Spin conditions in density-matrix bounds: AlN⁺, (5e, 6o)

The bond length is set to 2.10 Å. H is the Coulomb Hamiltonian of 5 electrons in the 6 natural orbitals of a CASSCF/def2-SVP solution, averaged equally over ⁴A₂ and ²B₁, with 7 inner orbitals (5 a₁, 1 b₁, 1 b₂) kept full. This finite model is defined by its integrals in double precision, and its lower bounds say nothing about the continuum.

Orbitals (C2v labels; main atomic weights):
1 (a₁): σ; Al 3s 75%, N 2p 20%
2 (b₂): π; N 2p 88%, Al 3p 12%
3 (b₁): N 2pπ
4 (a₁): σ*; N 2p 72%, Al 3s 20%
5 (b₂): π*; Al 3p 86%, N 2p 12%
6 (b₁): Al 3pπ

The determinant Φ with occupations |211100⟩ and unpaired spins up lies at −295.8664 hartree. E is H's lowest quartet eigenvalue, in millihartree (mEh) from there, and −E will be called the correlation energy. How much does each way of imposing the spin tighten the lower bound, and can the bounds order the quartet and the doublet of this H?

Energy bounds are rounded outwards (lower ones down, upper ones up). The gaps and percentages that follow come from the printed numbers, and are rounded up where marked ≤.

⟨H⟩ is linear in the one- and two-electron density matrices (the moments), so its minimum under conditions that every state obeys is a lower bound, here certified in interval arithmetic. The minimizing moments are called the optimum. With annihilators a, occupations n = a†a and their total N, ⟨B†B⟩ ≥ 0 for any linear combination B of monomials aa (D), a†a† (Q) or a†a (G). For aaa (T1) or a†aa (T2), the three-electron terms cancel in ⟨B†B + BB†⟩ ≥ 0. T2′ is ⟨B†B + CC†⟩ ≥ 0, where C is of type a†aa and B adds single annihilators to it.

Full CI (24 ⁴A₂ functions) gives a state Ψ with the leading weights |211100⟩ 0.869, |201110⟩ 0.037, |111200⟩ 0.031, |011102⟩ 0.016, |011120⟩ 0.013, |101210⟩ 0.011 and occupations 1.872, 0.956, 0.998, 1.029, 0.091, 0.053. Ψ proves E ≤ −55.407 and is numerically exact, so a lower bound's gap to that is its own slack. The lowest doublet (²B₁, led by |221000⟩ 0.627, |111110⟩ 0.124) is at most 14.255 and the lowest sextet (⁶B₁, led by |111110⟩ 0.9986, |110111⟩ 0.0014) is at most 100.9.

With only ⟨X(N − 5)⟩ = 0, for X = 1 or a†a, every spin is admitted. ⟨X(S_z − 3/2)⟩ = 0 admits every S ≥ 3/2. ⟨S²⟩ = 15/4 on spin-averaged moments admits mixtures, such as 5/8 doublet and 3/8 sextet (5/8×3/4 + 3/8×35/4 = 15/4). Those trial states give 5/8×14.255 + 3/8×100.9 ≈ 46.7, which is above E, so this mixture does no harm. One can also fix ⟨S²⟩ together with any S_z of the quartet. In the top component, S_z = 3/2, which is Ψ's and has 4 ↑ and 1 ↓ electrons, ⟨S₋S₊⟩ = 15/4 − 3/2×5/2 = 0, so ⟨XS₊⟩ = 0 as well.

Lower bounds on E, with gaps over the correlation energy:
imposed | moments | DQG | DQG+T1 | DQG+T1+T2′ | seconds | ⟨S²⟩ at DQG
no spin | 120 | −65.30 (18%) | −61.10 (10%) | −55.941 (0.96%) | 0.08/0.2/0.5 | 3.07
S², averaged | 120 | −63.26 (14%) | −59.01 (6.5%) | −55.859 (0.82%) | 0.08/0.2/0.5 | 3.75
S_z = 3/2 alone | 276 | −55.433 (0.047%) | −55.408 (≤ 0.0019%) | −55.408 (≤ 0.0019%) | 0.3/0.5/2.2 | 3.75
S², S_z = 1/2 | 276 | −62.18 (12%) | −57.88 (4.5%) | −55.729 (0.58%) | 0.3/0.5/2.4 | 3.75
S², S_z = 3/2, S₊ | 276 | −55.431 (0.043%) | −55.408 (≤ 0.0019%) | −55.408 (≤ 0.0019%) | 0.4/0.6/2.1 | 3.75

The top component closes 99.7% of the averaged DQG gap. In a true quartet, the projection theorem gives that component's n↑, n↓ = n/2 ± 2/5 ⟨s·S⟩ for an orbital with occupation n and spin s. At the DQG optima (uncertified):
orbital | n↑, n↓ in Ψ | top component | averaged n | averaged ⟨s·S⟩ | implied n↑, n↓
1 | 0.966, 0.906 | 0.966, 0.905 | 1.854 | 0.041 | 0.943, 0.911
2 | 0.951, 0.005 | 0.951, 0.005 | 0.985 | 1.205 | 0.975, 0.011
3 | 0.996, 0.002 | 0.996, 0.002 | 1.005 | 1.257 | 1.005, 0.000
4 | 0.984, 0.045 | 0.984, 0.045 | 0.995 | 1.174 | 0.967, 0.028
5 | 0.072, 0.018 | 0.072, 0.018 | 0.093 | 0.050 | 0.067, 0.027
6 | 0.030, 0.024 | 0.030, 0.024 | 0.068 | 0.023 | 0.043, 0.025
No quartet has n₃↑ = 1.005.

Even in the top component, the DQG optimum violates T1, for example on orbitals 1 [σ], 4 [σ*], 5 [π*] and 6 [Al 3pπ]. Take B₁ = a₆↑a₅↑a₄↓ and B₂ = a₆↑a₅↑a₁↓ (braces are anticommutators).
rounded mean of | Ψ | DQG
{B₁†, B₁} = n₄↓n₅↑n₆↑ + (1−n₄↓)(1−n₅↑)(1−n₆↑) = 1 − n₄↓ − n₅↑ − n₆↑ + n₄↓n₅↑ + n₄↓n₆↑ + n₅↑n₆↑ | 0.86899 | 0.86896
{B₂†, B₂} = n₁↓n₅↑n₆↑ + (1−n₁↓)(1−n₅↑)(1−n₆↑) | 0.03108 | 0.03096
{B₁†, B₂} = [n₅↑n₆↑ − (1−n₅↑)(1−n₆↑)]a†₄↓a₁↓ = −(1 − n₅↑ − n₆↑)a†₄↓a₁↓ | −0.16432 | −0.16426
In the last column the cross term's size exceeds the Cauchy–Schwarz limit √(0.86896×0.03096) = 0.16402. For B = 3B₁ + 16B₂, ⟨B†B + BB†⟩ = 9×0.86896 + 256×0.03096 − 96×0.16426 = −0.02256, against 0.00267 in Ψ. Alone, this 2×2 block gives E ≥ −55.428, closing 13% of the gap.

With averaged moments, the DQG optimum violates T1, for example on orbitals 2 [π] and 5 [π*]. Take B₁ = a₅↓a₅↑a₂↑ and B₂ = a₅↑a₂↓a₂↑.
rounded mean of | averaged Ψ | DQG
{B₁†, B₁} = n₂↑n₅↑n₅↓ + (1−n₂↑)(1−n₅↑)(1−n₅↓) = 1 − n₂↑ − n₅↑ − n₅↓ + n₂↑n₅↑ + n₂↑n₅↓ + n₅↑n₅↓ | 0.473 | 0.468
{B₂†, B₂} = n₂↑n₂↓n₅↑ + (1−n₂↑)(1−n₂↓)(1−n₅↑) | 0.027 | 0.007
{B₁†, B₂} = −[n₂↑n₅↑ − (1−n₂↑)(1−n₅↑)]a†₅↓a₂↓ = (1 − n₂↑ − n₅↑)a†₅↓a₂↓ | 0.106 | 0.085
In the last column the cross term's size exceeds the Cauchy–Schwarz limit √(0.468×0.007) = 0.057. For B = B₁ − 4B₂, ⟨B†B + BB†⟩ = 0.468 + 16×0.007 − 8×0.085 = −0.100, against 0.057 in the averaged Ψ.

With averaged moments, the DQG optimum violates T2, for example on orbitals 1 [σ] and 3 [N 2pπ]. Take B₁ = n₁↑a₃↑, B₂ = n₁↓a₃↑ and B₃ = a†₁↓a₃↓a₁↑.
rounded mean of | averaged Ψ | DQG
{B₁†, B₁} = n₁↑n₃↑ + n₁↑(1−n₃↑) = n₁↑ | 0.936 | 0.927
{B₂†, B₂} = n₁↓n₃↑ + n₁↓(1−n₃↑) | 0.936 | 0.927
{B₃†, B₃} = n₁↑(1−n₁↓)n₃↓ + (1−n₁↑)n₁↓(1−n₃↓) | 0.021 | −0.002
{B₁†, B₂} = n₁↑n₁↓n₃↑ + n₁↑n₁↓(1−n₃↑) = n₁↑n₁↓ | 0.906 | 0.919
{B₁†, B₃} = −a†₁↓a₃↓a₁↑a†₁↑a†₃↑a₁↑ = a†₁↓a†₃↑a₃↓a₁↑ | 0.009 | 0.010
{B₂†, B₃} = −a†₁↓a†₃↑a₁↓a†₁↓a₃↓a₁↑ = −a†₁↓a†₃↑a₃↓a₁↑ | −0.009 | −0.010
The last column's −0.002 for B₃ is already impossible, and the cross terms make it worse. For B = B₁ − B₂ − B₃, ⟨B†B + BB†⟩ = 0.927 + 0.927 − 0.002 − 2×0.919 − 2×0.010 − 2×0.010 = −0.026, against 0.045 in the averaged Ψ.

The doublet is bounded with averaged moments and ⟨S²⟩ = 3/4. With the top component's bounds and the two trial energies, that encloses its height above the quartet.
conditions | doublet ≥ | at least | at most
DQG | −29.1 | −29.1 − (−55.407) = 26.307 | 14.255 − (−55.431) = 69.686
DQG+T1 | −22.5 | −22.5 − (−55.407) = 32.907 | 14.255 − (−55.408) = 69.663
DQG+T1+T2′ | 5.95 | 5.95 − (−55.407) = 61.357 | 14.255 − (−55.408) = 69.663
DQG proves that the quartet is the lower of the two in these orbitals, and the last rung pins the splitting to a width of 8.306, or 12% of the trial energies' difference.